Casimir bounds for a Heisenberg magnet on an infinite decorated chain of four sites per cell

Site i has spin sᵢ and spin vector Sᵢ (ħ = 1). H is the sum of h over all shifts of the site numbers by multiples of 4. Enclose the ground-state energy per cell, e₀, for
  (a) h = 2S₁·S₃ + 3S₁·S₆ + 2S₂·S₃ + 5S₂·S₄ + 2S₂·S₅ + 5S₂·S₆ + 2S₃·S₇ + 2S₄·S₆, with all spins 3/2
  (b) h = 2S₁·S₃ + 2S₁·S₆ + S₂·S₃ + 3S₂·S₄ + 2S₂·S₅ + 3S₂·S₆ + S₃·S₇ + S₄·S₆, with all spins 3/2

(a) Giving each term its own lowest eigenvalue, e₀ ≥ −345/4. Larger blocks can do better, and the addition of angular momenta solves some of them. Translates of a term count as the same term.

If the spins of two groups of sites add up to p ≥ q, the scalar product of their spin vectors is at least −q(p + 1). Allowing stars (a site with some of its neighbours), write h as the sum of the left sides in
  S₁·S₃ ≥ −(3/2)·(5/2) = −15/4
  2S₂·S₄ ≥ −2·(3/2)·(5/2) = −15/2
  (1/2)S₆·(S₁ + S₈) ≥ −(1/2)·(3/2)·4 = −3
  (1/2)S₆·(S₁ + S₂ + S₈ + S₁₀) ≥ −(1/2)·(3/2)·7 = −21/4
  2S₆·(S₁ + S₂ + S₄ + S₇ + S₈ + S₉ + S₁₀) ≥ −2·(3/2)·(23/2) = −69/2
  S₇·(S₃ + S₅ + S₁₁) ≥ −(3/2)·(11/2) = −33/4
The shared terms add up: 1 + 1 = 2 for S₁·S₃; 2 + 1/2 + 1/2 + 2 = 5 for S₂·S₄; 1/2 + 1/2 + 2 = 3 for S₁·S₆; (1/2)·2 + 2·2 = 5 for S₂·S₆; 1·2 = 2 for S₃·S₇. So e₀ ≥ −249/4 = −62.25.

Over all pairs of a group with total spin S, Σ Sᵢ·Sⱼ = [S(S+1) − Σ sᵢ(sᵢ+1)]/2. Allowing fully connected groups, write h as the sum of the left sides in
  S₂·S₄ ≥ −15/4
  S₁·(S₃ + S₆) ≥ −(3/2)·4 = −6
  (1/2)S₆·(S₁ + S₈ + S₉) ≥ −(1/2)·(3/2)·(11/2) = −33/8
  (3/2)S₆·(S₁ + S₂ + S₇ + S₈ + S₉ + S₁₀) ≥ −(3/2)·(3/2)·10 = −45/2
  (1/2)S₇·(S₃ + S₅ + S₁₁) ≥ −33/8
  (1/2)S₇·(S₃ + S₅ + S₆ + S₁₁) ≥ −21/4
  2[S₂·S₄ + S₂·S₆ + S₄·S₆] ≥ 2(3/4 − 3·(15/4))/2 = −21/2
Here 1 + 1/2 + 3/2 + 2 = 5 for S₂·S₄; 1 + 1/2 + 1/2 = 2 for S₁·S₃; 1 + 1/2 + 3/2 = 3 for S₁·S₆; 1/2 + 3/2 = 2 for S₂·S₅; (3/2)·2 + 2 = 5 for S₂·S₆; 3/2 + 1/2 = 2 for S₂·S₃; (1/2)·2 + (1/2)·2 = 2 for S₃·S₇. So e₀ ≥ −225/4 = −56.25. Allowing bipartite blocks (two groups with every bond between them) gains nothing.

For an upper bound, take the state, repeated every eight sites, with
  S₁ᶻ = S₂ᶻ = S₇ᶻ = S₈ᶻ = −3/2, S₃ᶻ = S₄ᶻ = S₅ᶻ = S₆ᶻ = 3/2
A bond between separate factors of the state gives ⟨Sᵢᶻ⟩⟨Sⱼᶻ⟩. Two cells give e₀ ≤ [2·(−3/2)·(3/2) + 3·(−3/2)·(3/2) + 2·(−3/2)·(3/2) + 5·(−3/2)·(3/2) + 2·(−3/2)·(3/2) + 5·(−3/2)·(3/2) + 2·(3/2)·(−3/2) + 2·(3/2)·(3/2) + 2·(3/2)·(−3/2) + 3·(3/2)·(−3/2) + 2·(3/2)·(−3/2) + 5·(3/2)·(−3/2) + 2·(3/2)·(−3/2) + 5·(3/2)·(−3/2) + 2·(−3/2)·(3/2) + 2·(−3/2)·(−3/2)]/2 = −171/4 = −42.75.

Hence −56.25 ≤ e₀ ≤ −42.75, a gap of 32% of the trial energy's depth below the spectrum's mean (at 0).

(b) Term by term, e₀ ≥ −225/4.

Allowing stars, write h as the sum of the left sides in
  S₁·S₃ ≥ −15/4
  (3/2)S₂·S₄ ≥ −(3/2)·(3/2)·(5/2) = −45/8
  (1/2)S₅·(S₂ + S₇ + S₁₀) ≥ −33/8
  (1/2)S₆·(S₁ + S₂ + S₈ + S₉ + S₁₀) ≥ −(1/2)·(3/2)·(17/2) = −51/8
  S₆·(S₁ + S₂ + S₄ + S₇ + S₈ + S₉ + S₁₀) ≥ −(3/2)·(23/2) = −69/4
  (1/2)S₇·(S₃ + S₅ + S₁₁) ≥ −33/8
Here 1 + 1/2 + 1/2 = 2 for S₁·S₃; 3/2 + 1/2 + 1 = 3 for S₂·S₄; 1/2 + 1/2 + 1 = 2 for S₂·S₅, S₁·S₆; (1/2)·2 + 1·2 = 3 for S₂·S₆; (1/2)·2 = 1 for S₃·S₇. So e₀ ≥ −165/4 = −41.25.

Allowing fully connected groups, write h as the sum of the left sides in
  (3/2)S₁·S₃ ≥ −45/8
  S₆·(S₁ + S₈ + S₉) ≥ −33/4
  S₆·(S₁ + S₂ + S₇ + S₈ + S₉ + S₁₀) ≥ −(3/2)·10 = −15
  (1/2)S₇·(S₃ + S₅ + S₁₁) ≥ −33/8
  S₂·S₄ + S₂·S₆ + S₄·S₆ ≥ (3/4 − 3·(15/4))/2 = −21/4
Here 3/2 + 1/2 = 2 for S₁·S₃; 1 + 1 = 2 for S₁·S₆, S₂·S₅; 1 + 1 + 1 = 3 for S₂·S₄; 1·2 + 1 = 3 for S₂·S₆; (1/2)·2 = 1 for S₃·S₇. So e₀ ≥ −153/4 = −38.25. Allowing bipartite blocks gains nothing.

For an upper bound, take the state, repeated every eight sites, with
  S₁ᶻ = S₂ᶻ = S₇ᶻ = S₈ᶻ = −3/2, S₃ᶻ = S₄ᶻ = S₅ᶻ = S₆ᶻ = 3/2
Two cells give e₀ ≤ [2·(−3/2)·(3/2) + 2·(−3/2)·(3/2) + (−3/2)·(3/2) + 3·(−3/2)·(3/2) + 2·(−3/2)·(3/2) + 3·(−3/2)·(3/2) + (3/2)·(−3/2) + (3/2)·(3/2) + 2·(3/2)·(−3/2) + 2·(3/2)·(−3/2) + (3/2)·(−3/2) + 3·(3/2)·(−3/2) + 2·(3/2)·(−3/2) + 3·(3/2)·(−3/2) + (−3/2)·(3/2) + (−3/2)·(−3/2)]/2 = −117/4 = −29.25.

Hence −38.25 ≤ e₀ ≤ −29.25, a gap of 31% of the trial energy's depth below the spectrum's mean (at 0).